An electron in an island with two mirror planes and 11 facets

In nm, the crystal is cut out by z ≥ 0, x + y ≤ 8, x + z ≤ 10 and x + y + z ≤ 13, with their images under sign changes of x and y. Bound the lowest eigenvalue λ of the continuum −∇² with hard walls, and the confinement energy 38.1λ/m meV for an effective mass of m = 0.25 electron masses.

Bounds are rounded outwards (lower ones down, upper ones up). Gaps, percentages and energies in meV come from the printed bounds.

facet | copies | corners | area | distance from (0, 0, 9/2) | copies×area/distance
z = 0 | 1 | (0, −8, 0), (8, 0, 0), (0, 8, 0), (−8, 0, 0) | 128 | 9/2 | 256/9
x + y = 8 | 4 | (8, 0, 2), (8, 0, 0), (0, 8, 0), (0, 8, 5), (5, 3, 5) | 71√2/2 | 4√2 | 71/2
x + z = 10 | 2 | (5, −3, 5), (8, 0, 2), (5, 3, 5), (0, 3, 10), (0, −3, 10) | 39√2 | 11√2/4 | 312/11
x + y + z = 13 | 4 | (5, 3, 5), (0, 8, 5), (0, 3, 10) | 25√3/2 | 17√3/6 | 300/17

The volume is 192 + 1136/3 + 143 + 425/3 = 2566/3, and a ball of that volume has a lower level (Faber–Krahn), so λ ≥ 0.2846. A trial state that is constant on scaled copies of the surface gives λ ≤ π²Σ(area/distance)/(3×volume) ≈ π²×109.96/(3×855.33), at most 0.4230.

The section at height z has the area S = 128 for 0 ≤ z ≤ 2, 120 + 8z − 2z² for 2 ≤ z ≤ 5 and 320 − 52z + 2z² for 5 ≤ z ≤ 10. By Faber–Krahn in the plane it costs at least V = (2.4048255…)²π/S, so the lowest level of −f″ + Vf is a lower bound. With each slab's least V, integrate −f″ + Vf = 0.291f downwards from f(10) = 0:

down to z | largest S | V ≥ | −f′/f
9.5 | 6.500 | 2.79 | 2.40
9 | 14.00 | 1.29 | 1.36
8.5 | 22.50 | 0.807 | 0.972
8 | 32.00 | 0.567 | 0.750
7.5 | 42.50 | 0.427 | 0.596
7 | 54.00 | 0.336 | 0.477
6.5 | 66.50 | 0.273 | 0.378
6 | 80.00 | 0.227 | 0.290
5.5 | 94.50 | 0.192 | 0.210
5 | 110.0 | 0.165 | 0.132
4.5 | 115.5 | 0.157 | 0.060
4 | 120.0 | 0.151 | −0.010
3.5 | 123.5 | 0.147 | −0.083
3 | 126.0 | 0.144 | −0.165
2.5 | 127.5 | 0.142 | −0.262
2 | 128.0 | 0.141 | −0.390
1.5 | 128.0 | 0.141 | −0.580
1 | 128.0 | 0.141 | −0.930
0.5 | 128.0 | 0.141 | −1.90
0 | 128.0 | 0.141 | −52

With no node, λ ≥ 0.291. Among states even under x → −x and y → −y, Liu's Crouzeix–Raviart bound (9070 faces) puts the first two levels above 0.310 and 0.641. Given the second, Lehmann–Goerisch turns each Ritz upper bound into a lower one, here with polynomials on 49 tetrahedra:

degree | functions | lower | upper | gap/upper | time
2 | 60 | 0.329 | 0.348 | 5.5% | 20 ms
3 | 208 | 0.33808 | 0.33873 | 0.19% | 30 ms
4 | 500 | 0.33838 | 0.33849 | 0.032% | 90 ms
6 | 1712 | 0.338431 | 0.338448 | 0.0050% | 0.3 s

With 0.338431 ≤ λ ≤ 0.338448, the energy is 51.5768 to 51.5795 meV, of which Faber–Krahn proves 84% and the slices 86%. The lowest level that is odd under x → −x lies in [0.64767, 0.64815], by the same method, so it is 47.125 to 47.202 meV higher. The lowest level that is odd under y → −y lies in [0.57374, 0.57413], by the same method, so it is 35.858 to 35.921 meV higher.